Quantum bond vibrations in a C₂₀H₁₄⁺ skeleton with one four-membered ring, two seven-membered rings and one eight-membered ring

In a Su–Schrieffer–Heeger model without Coulomb terms, 19 π electrons in all, each of spin ½, move on 20 carbon atoms, bonded along 1–2–3–4–5–6–7–8–9–10–11–12–13–14–15–16–17–18–1, 5–16, 7–13, 10–20–19–11. The one-electron matrix h has −t on each of the 23 bonds, and each t is the coordinate of its own untruncated oscillator, with the potential (t − 1)²/κ and the quantum ω. In units of an unstrained bond's hopping, κ = 0.5 and ω = 0.05. Enclose the ground energy E, counted from the free oscillators' zero-point energy.

Bounds are rounded outwards (lower ones down, upper ones up), and both terms of a bond's energy are rounded so as to lower it. The tables' gaps come from the printed numbers.

At t = 1, det(x + h) = x²⁰ − 23x¹⁸ + 219x¹⁶ − 1121x¹⁴ − 4x¹³ + 3354x¹² + 46x¹¹ − 5973x¹⁰ − 186x⁹ + 6161x⁸ + 324x⁷ − 3395x⁶ − 230x⁵ + 840x⁴ + 46x³ − 64x² + 1. The occupied Hückel levels are −2.438, −2.236, −1.890, −1.622, −1.547, −1.396, −1.032, −0.630, −0.243, −0.164, the last singly, which before rounding give −26.234. A Lewis structure that doubles 1–18, 2–3, 4–5, 6–7, 8–9, 10–20, 11–19, 12–13, 14–15, at t = 1.5, gives E ≤ −9·2.5 = −22.5.

At any geometry the electrons' energy is at least −tr|X| − μ, with X = h − μ, and tr|X| ≤ tr(A + XA⁻¹X)/2 for every matrix A > 0. That is quadratic in the t's, so H lies above a set of softened harmonic oscillators. For μ = 0 and a diagonal A, each atom adds −A/2. A bond gains −ct², with c the mean of 1/A on its two atoms, and its ground energy is −c/(1 − κc) + (ω/2)(√(1 − κc) − 1).
A = 2, as in McClelland's bound, gives E ≥ −20·1 − 23(0.6667 + 0.0034) = −35.4123. Better, take A = 1.9 on the 14 atoms with two bonds and 2.3 on the six atoms with three bonds:
eight bonds of type 2–2: c = 10/19, 1 − κc = 14/19, energy −0.7143 − 0.0036
twelve bonds of type 2–3: c = 210/437, 1 − κc = 332/437, energy −0.6326 − 0.0033
three bonds of type 3–3: c = 10/23, 1 − κc = 18/23, energy −0.5556 − 0.0029
So E ≥ −(14·1.9 + 6·2.3)/2 − 8·0.7179 − 12·0.6359 − 3·0.5585 = −35.2495.

From above, relaxing the bonds to t = 1 + κp, with p the bond order, moves the levels to −3.10, −2.83, −2.41, −2.12, −1.98, −1.84, −1.37, −0.92, −0.44, −0.17, at an elastic cost of 4.008. From the unrounded levels, that determinant gives E ≤ −30.191, and mixing in states with one phonon and one electron–hole pair gives E ≤ −30.228 (50 ms). The tables give upper minus lower bound relative to the upper bound's gain over Hückel, here 3.994. The choice A = |X|, with μ at the Fermi level, makes the inequality exact at one geometry, but here μ lies on the half-filled level, so |X| is singular. The first two rows are worked above, and the last bound is a separate certificate with a full matrix A.
A | E ≥ | gap
a number | −35.4123 | 130%
by number of bonds | −35.2495 | 126%
optimized (70 ms) | −30.484 | 6.4%

The optimized A leaves frequencies of 0.17 to 0.89 times ω. Against the determinant it loses 0.293, 33% of that in the potential's minimum and 67% in zero-point energy, while the phonon admixture gains 0.037. Uncertified:
bonds | relaxed t | mean t in the lower bound
1–2 | 1.39 | 1.38
1–18, 12–13 | 1.24 | 1.25
2–3 | 1.22 | 1.24
3–4 | 1.41 | 1.39
4–5 | 1.20 | 1.21
5–6 | 1.35 | 1.34
5–16 | 1.22 | 1.22
6–7 | 1.25 | 1.26
7–8, 13–14 | 1.29 | 1.29
7–13 | 1.24 | 1.23
8–9 | 1.31 | 1.31
9–10 | 1.34 | 1.33
10–11 | 1.20 | 1.19
10–20 | 1.16 | 1.18
11–12, 17–18 | 1.38 | 1.37
11–19 | 1.14 | 1.16
14–15 | 1.33 | 1.33
15–16 | 1.30 | 1.30
16–17 | 1.23 | 1.24
19–20 | 1.42 | 1.40

one change | range of relaxed t | E ≥, optimized A | E ≤ | gap
ω = 0.03 | as above | −30.404 | −30.214 | 4.8%
ω = 0.3 | as above | −31.289 | −30.373 | 22%
ω = 0.5 | as above | −31.833 | −30.463 | 32%
ω = 1 | as above | −33.036 | −30.636 | 55%
κ = 0.1 | 1.03 to 1.08 | −27.112 | −27.027 | 11%
κ = 0.2 | 1.06 to 1.16 | −27.957 | −27.823 | 8.4%
κ = 0.3 | 1.09 to 1.24 | −28.799 | −28.621 | 7.5%
κ = 1.2 | 1.27 to 2.07 | −36.524 | −35.963 | 5.8%
κ = 1.5 | 1.30 to 2.37 | −39.189 | −38.474 | 5.8%